Do 6fσ and 6gσ cross in MgH¹²⁺?

An electron in ℝ³ has H = −½Δ − 12/r_A − 1/r_B in atomic units, with A and B fixed R apart. In ξ = (r_A+r_B)/R and η = (r_B−r_A)/R, the level 6fσ has axial angular momentum m = 0, 2 nodes in ξ and 3 nodes in η, and 6gσ has m = 0, one node in ξ and 4 nodes in η (the names are those of the united atom). Are their energies E(R) ever equal?

Bounds are rounded outwards (lower ones down, upper ones up). The column "apart by at least" and the percentage come from the printed bounds.

6fσ starts from charge 13's 6f as −169/72 − 0.05961R². 3sσ, 4pσ, 5dσ and 6fσ never cross, so at large R they end at −8 (n = 3 on A), −9/2 (n = 4 on A), −72/25 (n = 5 on A) and −2 (n = 6 on A), 6fσ with parabolic numbers n₁ = 2, n₂ = 3. There it is about −2 − 1/R − 3/(4R²).
6gσ starts from charge 13's 6g as −169/72 − 0.02710R². 2sσ, 3pσ, 4dσ, 5fσ and 6gσ never cross, so at large R they end at −18 (n = 2 on A), −8 (n = 3 on A), −9/2 (n = 4 on A), −72/25 (n = 5 on A) and −2 (n = 6 on A), 6gσ with parabolic numbers n₁ = 1, n₂ = 4. There it is about −2 − 1/R − 9/(4R²).
These series put 6fσ lower at small R and 6gσ lower at large R.

With E = −2p²/R², 2r_Ar_B(H−E) is the sum of X = −∂(ξ²−1)∂ + p²(ξ²−1) − 13Rξ on ξ > 1 and Y = −∂(1−η²)∂ + p²(1−η²) − 11Rη on |η| < 1. 6fσ pairs X's third eigenvalue α with Y's fourth β, and 6gσ the second with the fifth. As α + β grows with p and vanishes at the level, a level is above a trial energy exactly when its α + β > 0 there. On Laguerre and Legendre series, X and Y are diagonal plus a sum of squares. Dropping the squares beyond a cut gives exact floors under α and β, and zeroing the coefficients beyond it gives ceilings.
At R = 1.3 and p = 1.43, 6fσ has α ≤ −15.7 and β ≤ 15.5, so α + β ≤ −0.2; 6gσ has α ≥ −22.25 and β ≥ 22.36, so α + β ≥ 0.11. So 6fσ < −2(1.43/1.3)² < 6gσ.
At R = 2 and p = 2.22, 6fσ has α ≥ −18.6 and β ≥ 19.2, so α + β ≥ 0.6; 6gσ has α ≤ −26.1 and β ≤ 25.8, so α + β ≤ −0.3. So 6gσ < −2(2.22/2)² < 6fσ.
Hence they cross between 1.3 and 2. At 2, cuts at N Laguerre and L Legendre terms give:
N | L | 6gσ | 6fσ | apart by at least | time
4 | 6 | [−3.61, −2.22] | [−2.57, −2.19] | overlap | 6 ms
4 | 8 | [−2.61, −2.49] | [−2.45, −2.30] | 0.04 | 6 ms
5 | 10 | [−2.525, −2.523] | [−2.405, −2.400] | 0.118 | 7 ms

Bisecting [1.3, 2], with cuts that enclose each level to 1/30 of their difference before rounding:
R | 6fσ | 6gσ | lower | N, L (each the larger of the two levels')
1.6 | [−2.4511, −2.4510] | [−2.4531, −2.4529] | 6gσ | 6, 10
1.5 | [−2.460, −2.459] | [−2.437, −2.436] | 6fσ | 6, 10
1.55 | [−2.456, −2.455] | [−2.445, −2.444] | 6fσ | 6, 10
1.58 | [−2.4530, −2.4528] | [−2.4495, −2.4494] | 6fσ | 6, 10
1.59 | [−2.45198, −2.45196] | [−2.45120, −2.45118] | 6fσ | 6, 11
1.595 | [−2.45151, −2.45149] | [−2.45207, −2.45206] | 6gσ | 6, 11
A crossing lies in [1.59, 1.595], a range of 0.31%. The product RE falls as R grows, by the virial theorem, so the energy there is between 1.595×(−2.4515)/1.59 ≥ −2.460 and 1.59×(−2.4519)/1.595 ≤ −2.444, using long cuts for 6fσ's floor at 1.595 and its ceiling at 1.59.

There, uncertified, 6fσ has kinetic energy 2.30, ⟨ξ⟩ = 2.20 and ⟨η⟩ = −0.32 in its eigenfunctions of X and Y, and 6gσ has 2.73, 2.33 and −0.26, so the slopes differ by 0.43/1.59 ≈ 0.27. Both have m = 0, yet the non-crossing rule fails, because α is a further conserved quantity: about −17.0 for 6fσ and −23.6 for 6gσ.

Since RE falls, on a stretch [x, y] the difference 6fσ − 6gσ is at least (y × 6fσ's floor at y − x × 6gσ's ceiling at x)/y:
on [3.77, 4], (3.77×2.41 − 4×2.25)/4 ≥ 0.0214;
on [3.53, 3.77], (3.53×2.44 − 3.77×2.26)/3.77 ≥ 0.0246;
on [3.28, 3.53], (3.28×2.47 − 3.53×2.27)/3.53 ≥ 0.0250;
on [3.03, 3.28], (3.03×2.5 − 3.28×2.29)/3.28 ≥ 0.0194;
on [2.8, 3.03], (2.8×2.53 − 3.03×2.3)/3.03 ≥ 0.0379;
on [2.59, 2.8], (2.59×2.55 − 2.8×2.32)/2.8 ≥ 0.0387;
on [2.41, 2.59], (2.41×2.55 − 2.59×2.34)/2.59 ≥ 0.0327;
on [2, 2.044], (2×2.52 − 2.044×2.4)/2.044 ≥ 0.0657.
With 3 more such stretches, not shown, that excludes a crossing from 2 to 4.